Three-index conditions on a few orbitals: BiH₃⁺ with Bi–H1 at 2.1 Å, (7e, 7o)

The model geometry is C3v, with these bond lengths in Å: each Bi–H 1.76. Angle: H1–Bi–H2 109°. From there Bi–H1 is set to 2.1 Å, the pieces moving rigidly. H is the Coulomb Hamiltonian of 7 electrons in the 7 natural orbitals of a ²A′ CASSCF/def2-SVP (core potential on Bi) solution, with 9 inner orbitals (6 a′, 3 a″) kept full. This finite model is defined by its integrals in double precision, and its lower bounds say nothing about the continuum.

Orbitals (Cs labels; main atomic weights):
1 (a′): σ(Bi–H); Bi 6s 72%, H2/H3 1s 22%
2 (a″): σ(Bi–H2, Bi–H3); H2/H3 1s 53%, Bi 6p 44%
3 (a′): σ(Bi–H1); Bi 6p 45%, H1 1s 37%
4 (a′): nonbonding; Bi 6p 66%, H1 1s 11%
5 (a′): σ*(Bi–H1); H1 1s 44%, Bi 6p 39%
6 (a′): σ*(Bi–H2, Bi–H3); H2/H3 1s 44%, Bi 6p 42%
7 (a″): σ*(Bi–H2, Bi–H3); Bi 6p 52%, H2/H3 1s 45%

The determinant Φ with occupations |2221000⟩ and unpaired spins up lies at −214.9102 hartree. E is H's lowest doublet eigenvalue, in millihartree (mEh) from there, and −E will be called the correlation energy. On which orbitals must T1 and T2′ be imposed to mend the DQG lower bound?

Energy bounds are rounded outwards (lower ones down, upper ones up). The gaps and percentages that follow come from the printed numbers.

⟨H⟩ is linear in the one- and two-electron density matrices (the moments), so its minimum under conditions that every state obeys is a lower bound, here certified in interval arithmetic. The minimizing moments are called the optimum. With annihilators a, occupations n = a†a and their total N, ⟨B†B⟩ ≥ 0 for any linear combination B of monomials aa (D), a†a† (Q) or a†a (G). For aaa (T1) or a†aa (T2), the three-electron terms cancel in ⟨B†B + BB†⟩ ≥ 0. T2′ is ⟨B†B + CC†⟩ ≥ 0, where C is of type a†aa and B adds single annihilators to it. With S_z = S = 1/2, the sum rules are ⟨X(N↑ − 4)⟩ = ⟨X(N↓ − 3)⟩ = ⟨XS₊⟩ = 0 for X = 1 or a†a.

Full CI (404 ²A′ functions) gives a state Ψ with the leading weights |2221000⟩ 0.915, |2201200⟩ 0.018, |2202100⟩ 0.010, |2111011⟩ 0.0060, |2210200⟩ 0.0060, |2021002⟩ 0.0046 and occupations 1.985, 1.949, 1.911, 1.005, 0.079, 0.040, 0.032. Ψ proves E ≤ −69.8568 and is numerically exact, so a lower bound's gap to that is its own slack. DQG gives E ≥ −78.47 in 0.5 s, a gap of 8.6132 mEh, or 12% of the correlation energy.

Restricted to k orbitals, T1 and T2′ are matrices with one row for each operator, or C(2k,3) + 2k C(2k,2) + 2k rows. The DQG optimum, with (uncertified) occupations 1.974, 1.946, 1.906, 1.005, 0.087, 0.045, 0.037, violates them by over 10⁻⁵ on 0 of the 21 pairs, 16 of the 35 triples and 35 of the 35 quadruples of orbitals. An eigenvalue is the least value of a condition's mean square over B with coefficients of norm 1. Each line below adds the conditions on one of the most violated sets to DQG, or on all sets of a size at once, as separate matrices.
orbitals | rows | lowest eigenvalue | E ≥ | DQG gap closed
{1,3,6} | 116 | −0.0022 | −78.44 | 0.3%
{1,4,7} | 116 | −0.0017 | −78.45 | 0.2%
{4,5,6} | 116 | −0.0016 | −78.46 | 0.1%
{3,4,5,6} | 288 | −0.0071 | −78.06 | 4.8%
{1,3,4,5} | 288 | −0.0069 | −77.71 | 8.8%
{1,3,4,6} | 288 | −0.0068 | −77.96 | 5.9%
{2,3,6,7} | 288 | −0.0065 | −78.35 | 1.4%
all pairs | 672 | – | −78.47 | 0%
all triples | 4060 | – | −78.37 | 1.2%

Now grow the best of those quadruples, 1 [σ(Bi–H)], 3 [σ(Bi–H1)], 4 [nonbonding] and 5 [σ*(Bi–H1)], by adding each time the orbital that exposes the lowest eigenvalue. The DQG optimum violates T1 on the set. Take B₁ = a₄↓a₄↑a₁↑, B₂ = a₅↓a₄↑a₁↑ and B₃ = a₅↓a₃↑a₁↑ (braces are anticommutators).
rounded mean of | Ψ | DQG
{B₁†, B₁} = n₁↑n₄↑n₄↓ + (1−n₁↑)(1−n₄↑)(1−n₄↓) = 1 − n₁↑ − n₄↑ − n₄↓ + n₁↑n₄↑ + n₁↑n₄↓ + n₄↑n₄↓ | 0.0184 | 0.0219
{B₂†, B₂} = n₁↑n₄↑n₅↓ + (1−n₁↑)(1−n₄↑)(1−n₅↓) | 0.0222 | 0.0186
{B₃†, B₃} = n₁↑n₃↑n₅↓ + (1−n₁↑)(1−n₃↑)(1−n₅↓) | 0.0108 | 0.0123
{B₁†, B₂} = [n₁↑n₄↑ − (1−n₁↑)(1−n₄↑)]a†₄↓a₅↓ = −(1 − n₁↑ − n₄↑)a†₄↓a₅↓ | 0.0178 | 0.0195
{B₁†, B₃} = [n₁↑ + (1−n₁↑)]a†₄↑a†₄↓a₅↓a₃↑ = a†₄↑a†₄↓a₅↓a₃↑ | −0.0074 | −0.0094
{B₂†, B₃} = [n₁↑n₅↓ − (1−n₁↑)(1−n₅↓)]a†₄↑a₃↑ = −(1 − n₁↑ − n₅↓)a†₄↑a₃↑ | −0.0112 | −0.0133
For B = B₁ − 2B₂ − B₃, the last column gives ⟨B†B + BB†⟩ = 0.0219 + 4×0.0186 + 0.0123 − 4×0.0195 + 2×0.0094 − 4×0.0133 = −0.0038, against 0.0168 in Ψ.
The DQG optimum violates T2′ on the set. Take B₁ = a†₅↑a₃↓a₁↓, B₂ = a†₁↑a₄↓a₃↓ and B₃ = a†₃↑a₄↓a₁↓.
rounded mean of | Ψ | DQG
{B₁†, B₁} = n₁↓n₃↓(1−n₅↑) + (1−n₁↓)(1−n₃↓)n₅↑ = n₅↑ + n₁↓n₃↓ − n₁↓n₅↑ − n₃↓n₅↑ | 0.9373 | 0.9399
{B₂†, B₂} = (1−n₁↑)n₃↓n₄↓ + n₁↑(1−n₃↓)(1−n₄↓) | 0.0349 | 0.0312
{B₃†, B₃} = n₁↓(1−n₃↑)n₄↓ + (1−n₁↓)n₃↑(1−n₄↓) | 0.0163 | 0.0155
{B₁†, B₂} = −[n₃↓ + (1−n₃↓)]a†₁↑a†₁↓a₅↑a₄↓ = −a†₁↑a†₁↓a₅↑a₄↓ | 0.0119 | 0.0430
{B₁†, B₃} = [n₁↓ + (1−n₁↓)]a†₃↑a†₃↓a₅↑a₄↓ = a†₃↑a†₃↓a₅↑a₄↓ | 0.0992 | 0.1158
{B₂†, B₃} = −[n₄↓ + (1−n₄↓)]a†₃↑a†₃↓a₁↓a₁↑ = −a†₃↑a†₃↓a₁↓a₁↑ | −0.0029 | −0.0041
For B = B₁ − 2B₂ − 7B₃, the last column gives ⟨B†B + BB†⟩ = 0.9399 + 4×0.0312 + 49×0.0155 − 4×0.0430 − 14×0.1158 − 28×0.0041 = −0.0838, against 0.3580 in Ψ. With 288 rows on {1,3,4,5} (0.7 s), E ≥ −77.71: 8.8% of the DQG gap is closed.

Adding orbital 2, 6 or 7 would expose an eigenvalue of −0.0035, −0.0095 or −0.0024, so 6 [σ*(Bi–H2, Bi–H3)] is next. The previous optimum violates T1 on the enlarged set. Take B₁ = a₆↑a₃↓a₁↓ and B₂ = a₅↑a₃↓a₁↓.
rounded mean of | Ψ | optimum
{B₁†, B₁} = n₁↓n₃↓n₆↑ + (1−n₁↓)(1−n₃↓)(1−n₆↑) = 1 − n₁↓ − n₃↓ − n₆↑ + n₁↓n₃↓ + n₁↓n₆↑ + n₃↓n₆↑ | 0.0124 | 0.0065
{B₂†, B₂} = n₁↓n₃↓n₅↑ + (1−n₁↓)(1−n₃↓)(1−n₅↑) | 0.0049 | 0.0055
{B₁†, B₂} = [n₁↓n₃↓ − (1−n₁↓)(1−n₃↓)]a†₆↑a₅↑ = −(1 − n₁↓ − n₃↓)a†₆↑a₅↑ | −0.0059 | −0.0075
In the last column the cross term's size exceeds the Cauchy–Schwarz limit √(0.0065×0.0055) = 0.0060. For B = B₁ + B₂, ⟨B†B + BB†⟩ = 0.0065 + 0.0055 − 2×0.0075 = −0.0030, against 0.0055 in Ψ.
The previous optimum violates T2′ on the enlarged set. Take B₁ = a†₄↓a₃↑a₁↑, B₂ = a†₃↓a₆↑a₁↑, B₃ = a†₁↓a₅↑a₃↑ and B₄ = a†₁↓a₆↑a₁↑, with {B₂†, B₃} = 0.
rounded mean of | Ψ | optimum
{B₁†, B₁} = n₁↑n₃↑(1−n₄↓) + (1−n₁↑)(1−n₃↑)n₄↓ = n₄↓ + n₁↑n₃↑ − n₁↑n₄↓ − n₃↑n₄↓ | 0.94585 | 0.94255
{B₂†, B₂} = n₁↑(1−n₃↓)n₆↑ + (1−n₁↑)n₃↓(1−n₆↑) | 0.00898 | 0.01157
{B₃†, B₃} = (1−n₁↓)n₃↑n₅↑ + n₁↓(1−n₃↑)(1−n₅↑) | 0.00824 | 0.00718
{B₄†, B₄} = n₁↑(1−n₁↓)n₆↑ + (1−n₁↑)n₁↓(1−n₆↑) | 0.00508 | 0.00545
{B₁†, B₂} = [n₁↑ + (1−n₁↑)]a†₃↑a†₃↓a₆↑a₄↓ = a†₃↑a†₃↓a₆↑a₄↓ | 0.01015 | 0.02277
{B₁†, B₃} = −[n₃↑ + (1−n₃↑)]a†₁↑a†₁↓a₅↑a₄↓ = −a†₁↑a†₁↓a₅↑a₄↓ | 0.01185 | 0.03570
{B₁†, B₄} = −[n₁↑ + (1−n₁↑)]a†₁↓a†₃↑a₆↑a₄↓ = −a†₁↓a†₃↑a₆↑a₄↓ | −0.02516 | −0.03337
{B₂†, B₄} = −[n₁↑n₆↑ − (1−n₁↑)(1−n₆↑)]a†₁↓a₃↓ = (1 − n₁↑ − n₆↑)a†₁↓a₃↓ | 0.00221 | 0.00479
{B₃†, B₄} = [(1−n₁↓) + n₁↓]a†₃↑a†₅↑a₆↑a₁↑ = a†₃↑a†₅↑a₆↑a₁↑ | 0.00185 | 0.00197
For B = B₁ − 6B₂ − 7B₃ + 12B₄, the last column gives ⟨B†B + BB†⟩ = 0.94255 + 36×0.01157 + 49×0.00718 + 144×0.00545 − 12×0.02277 − 14×0.03570 − 24×0.03337 − 144×0.00479 − 168×0.00197 = −0.09895, against 0.88383 in Ψ. With 580 rows on {1,3,4,5,6} (1.5 s), E ≥ −75.24: 38% of the DQG gap is closed.

Adding orbital 2 or 7 would expose an eigenvalue of −0.0065 or −0.0051, so 2 [σ(Bi–H2, Bi–H3)] is next. The previous optimum violates T1 on the enlarged set. Take B₁ = a₅↑a₂↓a₁↓, B₂ = a₆↑a₂↓a₁↓ and B₃ = a₆↑a₃↓a₂↓.
rounded mean of | Ψ | optimum
{B₁†, B₁} = n₁↓n₂↓n₅↑ + (1−n₁↓)(1−n₂↓)(1−n₅↑) = 1 − n₁↓ − n₂↓ − n₅↑ + n₁↓n₂↓ + n₁↓n₅↑ + n₂↓n₅↑ | 0.0403 | 0.0435
{B₂†, B₂} = n₁↓n₂↓n₆↑ + (1−n₁↓)(1−n₂↓)(1−n₆↑) | 0.0064 | 0.0049
{B₃†, B₃} = n₂↓n₃↓n₆↑ + (1−n₂↓)(1−n₃↓)(1−n₆↑) | 0.0038 | 0.0037
{B₁†, B₂} = [n₁↓n₂↓ − (1−n₁↓)(1−n₂↓)]a†₅↑a₆↑ = −(1 − n₁↓ − n₂↓)a†₅↑a₆↑ | 0.0068 | 0.0067
{B₁†, B₃} = −[n₂↓ + (1−n₂↓)]a†₁↓a†₅↑a₆↑a₃↓ = −a†₁↓a†₅↑a₆↑a₃↓ | −0.0030 | −0.0031
{B₂†, B₃} = −[n₂↓n₆↑ − (1−n₂↓)(1−n₆↑)]a†₁↓a₃↓ = (1 − n₂↓ − n₆↑)a†₁↓a₃↓ | 0.0026 | 0.0038
For B = B₁ − 4B₂ + 4B₃, the last column gives ⟨B†B + BB†⟩ = 0.0435 + 16×0.0049 + 16×0.0037 − 8×0.0067 − 8×0.0031 − 32×0.0038 = −0.0189, against 0.0419 in Ψ.
The previous optimum violates T2′ on the enlarged set. Take B₁ = a†₂↑a₃↓a₂↓ and B₂ = a†₂↑a₂↓a₁↓.
rounded mean of | Ψ | optimum
{B₁†, B₁} = (1−n₂↑)n₂↓n₃↓ + n₂↑(1−n₂↓)(1−n₃↓) = n₂↑ − n₂↑n₂↓ − n₂↑n₃↓ + n₂↓n₃↓ | 0.0036 | 0.0010
{B₂†, B₂} = n₁↓(1−n₂↑)n₂↓ + (1−n₁↓)n₂↑(1−n₂↓) | 0.0045 | 0.0003
{B₁†, B₂} = −[(1−n₂↑)n₂↓ − n₂↑(1−n₂↓)]a†₃↓a₁↓ = (n₂↑ − n₂↓)a†₃↓a₁↓ | 0.0032 | 0.0024
In the last column the cross term's size exceeds the Cauchy–Schwarz limit √(0.0010×0.0003) = 0.0005. For B = B₁ − B₂, ⟨B†B + BB†⟩ = 0.0010 + 0.0003 − 2×0.0024 = −0.0035, against 0.0017 in Ψ. With 1,024 rows on {1,2,3,4,5,6} (2.3 s), E ≥ −73.79: 54% of the DQG gap is closed.

Orbital 7 [σ*(Bi–H2, Bi–H3)] comes last. With 1,652 rows on {1,2,3,4,5,6,7} (6.6 s), E ≥ −69.9564: 99% of the DQG gap is closed, and 0.0996 mEh (0.14% of the correlation energy) is left.

Leaving one orbital out loses part of the full gain, from DQG to T1 and T2′ on all orbitals:
orbital | occupation in Ψ | E ≥ | share of the full gain lost
1 [σ(Bi–H)] | 1.985 | −75.50 | 65%
2 [σ(Bi–H2, Bi–H3)] | 1.949 | −74.09 | 49%
3 [σ(Bi–H1)] | 1.911 | −74.96 | 59%
4 [nonbonding] | 1.005 | −75.22 | 62%
5 [σ*(Bi–H1)] | 0.079 | −74.49 | 53%
6 [σ*(Bi–H2, Bi–H3)] | 0.040 | −74.85 | 57%
7 [σ*(Bi–H2, Bi–H3)] | 0.032 | −73.79 | 45%

So 6 of the 7 orbitals, with 62% of the rows, bring 55% of what all 7 gain.